Two electrons and a fixed charge of −1 in a cavity of radius 1.5, lowest ³S state: a two-sided bound from Temple's inequality, and the terms that raise the lower bound

Electrons 1 and 2 move around a fixed centre of charge −1. Their distances from it are a and b, and from each other u, and ∇ acts on the coordinates of both. A hard wall confines them to a ≤ 1.5 and b ≤ 1.5. E is the lowest level with orbital angular momentum 0 whose spatial wave function is antisymmetric in 1 and 2. In atomic units
  H = −∇²/2 + V, with V = 1/a + 1/b + 1/u.
The task is to bound E from both sides, without a basis set. Proved bounds are rounded outwards at each step, starting from unrounded values. The window and the final percentages come from the printed energies, and a number after “at most” is rounded up.

Use Hylleraas's coordinates s = a + b, t = a − b and u. Let p = ab, and let c = (a² + b² − u²)/(2ab) be the cosine of the angle at the centre. So V = 1/u + s/p, and the configurations are |t| ≤ u ≤ s, with a ≤ 1.5 and b ≤ 1.5. The lowest state is unique and has no nodes beyond those that its symmetry forces, so it is χ times a function of s, t and u that is even in t, where χ = st. As ∇²χ = 0, ∇²(χf) = χΔf, where Δf = ∇²f + 2∇χ·∇f/χ. Then
  |∇s|² = 2, |∇t|² = 2, |∇u|² = 2, ∇s·∇t = 0, ∇s·∇u = s(1 − c)/u, ∇t·∇u = t(1 + c)/u, Δs = 4/s + 2s/p, Δt = 4/t − 2t/p, Δu = 8/u.

Let E₁ be the next level among states of this form, or the start of their continuum if there is none. On these states (H − E)(H − E₁) ≥ 0, as no level lies between. For a trial state with mean ⟨H⟩ < E₁ and variance σ² = ⟨H²⟩ − ⟨H⟩², that gives
  ⟨H⟩ − σ²/(E₁ − ⟨H⟩) ≤ E ≤ ⟨H⟩ (Temple's inequality).
E₁ may be replaced by a proved lower bound that is still above ⟨H⟩, but not by a variational estimate, which is too high. So first bound E₁ from below.

Leaving out the nonnegative terms 1/a + 1/b + 1/u can only lower each level. What is left is K = −∇²/2. The particles move independently in the cavity, where an orbital has energy j²/4.5, where j is a zero of a spherical Bessel function. The two lowest states of this symmetry are 1s2s (j² > 9.86 and 39.47) and 1p2p (j² > 20.19 and 59.67). This proves E₁ ≥ 17.74.

So use E₁ ≥ 17.74. Now take ψ = χwP exp(−S), where w = 2.25 − 1.5s + 0.25s² − 0.25t² vanishes on the wall. For any function g,
  H(χg exp(−S)) = χ(Wg + ∇S·∇g − Δg/2) exp(−S), with W = V + ΔS/2 − |∇S|²/2.
The variance is the mean square of Hψ/ψ − ⟨H⟩, the deviation of the local energy. Each round shows how much of it lies in a few regions, but chooses its term by scanning a fixed list of 30 terms for P and 5 for S. A constant in a denominator is tried at two values, and the better is used. Terms are ranked by the lower bound that they give. The best term, one of the next four, the one with the lowest ⟨H⟩ and a few drawn at random are shortlisted and optimized more thoroughly, and the best of them is kept. A large variational calculation, which is no part of the proof, is done first to set the regions and the constants, to measure gains and to judge when to stop.
The tables below are only computed. Those of the shortlists use unrounded values, and leave out near-ties with the best. For each state that is kept, P is optimized again after S is rounded, and ⟨H⟩ and σ² are enclosed by quadrature with rigorous error bounds.

Start with S = 0 and P = 1.
Then ⟨H⟩ ≈ 16.474 and σ² ≤ 62.4. Temple's correction is at most 62.4/1.26 ≤ 49.6, which proves −33.2 ≤ E ≤ 16.48.

Round 1. Of six regions, which may overlap, those with the most variance are:
  region | probability | share of σ² | mean deviation there
  min(a, b) < 0.24 | 9% | 14% | 4.8
  max(a, b) > 1.3 | 16% | 79% | 10
  c > 0.8 | 10% | 10% | 0.6
With all the parameters optimized again for each shortlisted term:
  term | its coefficient | ⟨H⟩ | σ² | lower bound
  st² in P | −0.25 | 15.98 | 23.6 | 2.5
  s²u in P | −0.067 | 16.07 | 25.6 | 0.8
  s² + t² in S | 0.24 | 15.88 | 16.4 | 7.1
  s³ in P | −0.051 | 16.03 | 25.3 | 1.2
  su² in P | −0.074 | 16.16 | 30.0 | −2.8
Keep s² + t² in S. Rounded, S = 0.24(s² + t²) and P = 1.
Then ⟨H⟩ ≈ 15.881 and σ² ≤ 16.5. Temple's correction is at most 16.5/1.85 ≤ 8.92, which proves 6.96 ≤ E ≤ 15.89.

Round 2. Of six regions, which may overlap, those with the most variance are:
  region | probability | share of σ² | mean deviation there
  min(a, b) < 0.24 | 13% | 72% | 6.3
  s < 1.2 | 17% | 56% | 3.8
  max(a, b) > 1.3 | 8% | 16% | 2.3
With all the parameters optimized again for each shortlisted term:
  term | its coefficient | ⟨H⟩ | σ² | lower bound
  u² in S | no gain (meaning under about 1% of what is left to gain)
  s² in P | 2.9 | 15.4987 | 0.553 | 15.252
  1/(2 + 0.5s + 0.5t) + 1/(2 + 0.5s − 0.5t) in P | −1.0 | 15.5392 | 1.41 | 14.899
  u³ in P | 0.74 | 16.1804 | 14.0 | 7.20
  t⁶ in P | −0.070 | 15.7912 | 12.3 | 9.48
Keep s² in P. Rounded, S = 0.51(s² + t²) and P = 1 + 3s².
Then ⟨H⟩ ≈ 15.4987 and σ² ≤ 0.554. Temple's correction is at most 0.554/2.24 ≤ 0.248, which proves 15.250 ≤ E ≤ 15.499.

Round 3. Of six regions, which may overlap, those with the most variance are:
  region | probability | share of σ² | mean deviation there
  u < 0.7 | 10% | 25% | 0.7
  min(a, b) < 0.24 | 8% | 23% | 0.3
  max(a, b) > 1.3 | 8% | 41% | −0.2
With all the parameters optimized again for each shortlisted term:
  term | its coefficient | ⟨H⟩ | σ² | lower bound
  t⁴ in P | −0.15 | 15.4968 | 0.468 | 15.288
  t⁴u in P | −0.12 | 15.4968 | 0.479 | 15.283
  t²/u in P | −0.18 | 15.4972 | 0.515 | 15.267
  u² in P | no gain
  u³/s in P | no gain
  s²u in P | 0.64 | 15.4856 | 0.405 | 15.306
Keep s²u in P. Rounded, S = 0.54(s² + t²) and P = 1 + 2s² + 0.6s²u.
Then ⟨H⟩ ≈ 15.4854 and σ² ≤ 0.415. Temple's correction is at most 0.415/2.25 ≤ 0.185, which proves 15.300 ≤ E ≤ 15.486.

Round 4. Of six regions, which may overlap, those with the most variance are:
  region | probability | share of σ² | mean deviation there
  min(a, b) < 0.24 | 8% | 33% | 0.5
  s < 1.2 | 11% | 16% | −0.10
  max(a, b) > 1.3 | 8% | 50% | −0.1
With all the parameters optimized again for each shortlisted term:
  term | its coefficient | ⟨H⟩ | σ² | lower bound
  t² in P | −0.26 | 15.4841 | 0.311 | 15.346
  t² in S | 0.047 | 15.4829 | 0.350 | 15.328
  s³ in P | 0.60 | 15.4800 | 0.274 | 15.359
  t²/s in P | −0.22 | 15.4853 | 0.337 | 15.336
Keep s³ in P. Rounded, S = 0.58(s² + t²) and P = 1 + 0.8s² + 0.5s²u + 0.6s³.
Then ⟨H⟩ ≈ 15.4803 and σ² ≤ 0.276. Temple's correction is at most 0.276/2.25 ≤ 0.123, which proves 15.357 ≤ E ≤ 15.481.

Round 5. Of six regions, which may overlap, those with the most variance are:
  region | probability | share of σ² | mean deviation there
  min(a, b) < 0.24 | 8% | 16% | −0.08
  s < 1.2 | 10% | 19% | −0.42
  max(a, b) > 1.3 | 8% | 63% | −0.3
With all the parameters optimized again for each shortlisted term:
  term | its coefficient | ⟨H⟩ | σ² | lower bound
  1/(0.5 + 0.5s + 0.5t) + 1/(0.5 + 0.5s − 0.5t) in P | −0.12 | 15.4801 | 0.233 | 15.377
  t⁶ in P | −0.042 | 15.4798 | 0.257 | 15.366
  u²/s in P | −0.10 | 15.4800 | 0.267 | 15.362
  t² in P | −0.58 | 15.4906 | 0.184 | 15.409
  t²u² in P | no gain
  s in P | 6.4 | 15.4805 | 0.252 | 15.369
  t²/s in P | −0.13 | 15.4802 | 0.247 | 15.371
Keep t² in P, although t⁶ in P gives a lower ⟨H⟩. Rounded, S = 0.23(s² + t²) and P = 1 + 1.45s² + 0.01s²u − 0.53s³ − 0.58t².
Then ⟨H⟩ ≈ 15.49116 and σ² ≤ 0.187. Temple's correction is at most 0.187/2.24 ≤ 0.0835, which proves 15.4076 ≤ E ≤ 15.4912.

Round 6. Of six regions, which may overlap, those with the most variance are:
  region | probability | share of σ² | mean deviation there
  u < 0.7 | 10% | 43% | 0.72
  s < 1.2 | 11% | 25% | 0.24
  c > 0.8 | 10% | 38% | 0.66
With all the parameters optimized again for each shortlisted term:
  term | its coefficient | ⟨H⟩ | σ² | lower bound
  su in P | 0.55 | 15.47949 | 0.0820 | 15.4432
  s in S | −0.43 | 15.48567 | 0.113 | 15.4354
  u in S | −0.19 | 15.47896 | 0.0716 | 15.4473
  1/(0.5 + 0.5s + 0.5t) + 1/(0.5 + 0.5s − 0.5t) in P | 0.46 | 15.48667 | 0.140 | 15.4245
  t² in S | 0.15 | 15.48566 | 0.115 | 15.4345
Keep u in S. Rounded, S = 0.27(s² + t²) − 0.2u and P = 1 + 1.4s² − 0.023s²u − 0.482s³ − 0.56t².
Then ⟨H⟩ ≈ 15.47871 and σ² ≤ 0.0718. Temple's correction is at most 0.0718/2.26 ≤ 0.0318, which proves 15.4469 ≤ E ≤ 15.4788.

Round 7. Of six regions, which may overlap, those with the most variance are:
  region | probability | share of σ² | mean deviation there
  min(a, b) < 0.24 | 8% | 38% | 0.19
  s < 1.2 | 11% | 22% | 0.09
  max(a, b) > 1.3 | 8% | 19% | 0.16
With all the parameters optimized again for each shortlisted term:
  term | its coefficient | ⟨H⟩ | σ² | lower bound
  t²/u in P | no gain
  s²t² in P | −0.029 | 15.47795 | 0.0560 | 15.4532
  t²/(1 + s) in P | 0.76 | 15.47752 | 0.0446 | 15.4578
  t² in S | 0.14 | 15.47655 | 0.0111 | 15.4716
Keep t² in S. Rounded, S = 0.258(s² + t²) − 0.19u + 0.14t² and P = 1 + 1.556s² − 0.013s²u − 0.547s³ − 0.39t².
Then ⟨H⟩ ≈ 15.476581 and σ² ≤ 0.0115. Temple's correction is at most 0.0115/2.26 ≤ 0.00509, which proves 15.47149 ≤ E ≤ 15.47659.
Only seven rounds were planned, so stop here.

The window is 0.0051 wide. The large variational calculation gives E ≈ 15.47615 and E₁ ≤ 21.61 (computed). So 91% of the window lies below E, and a better bound on E₁ could cut Temple's correction by at most 64%.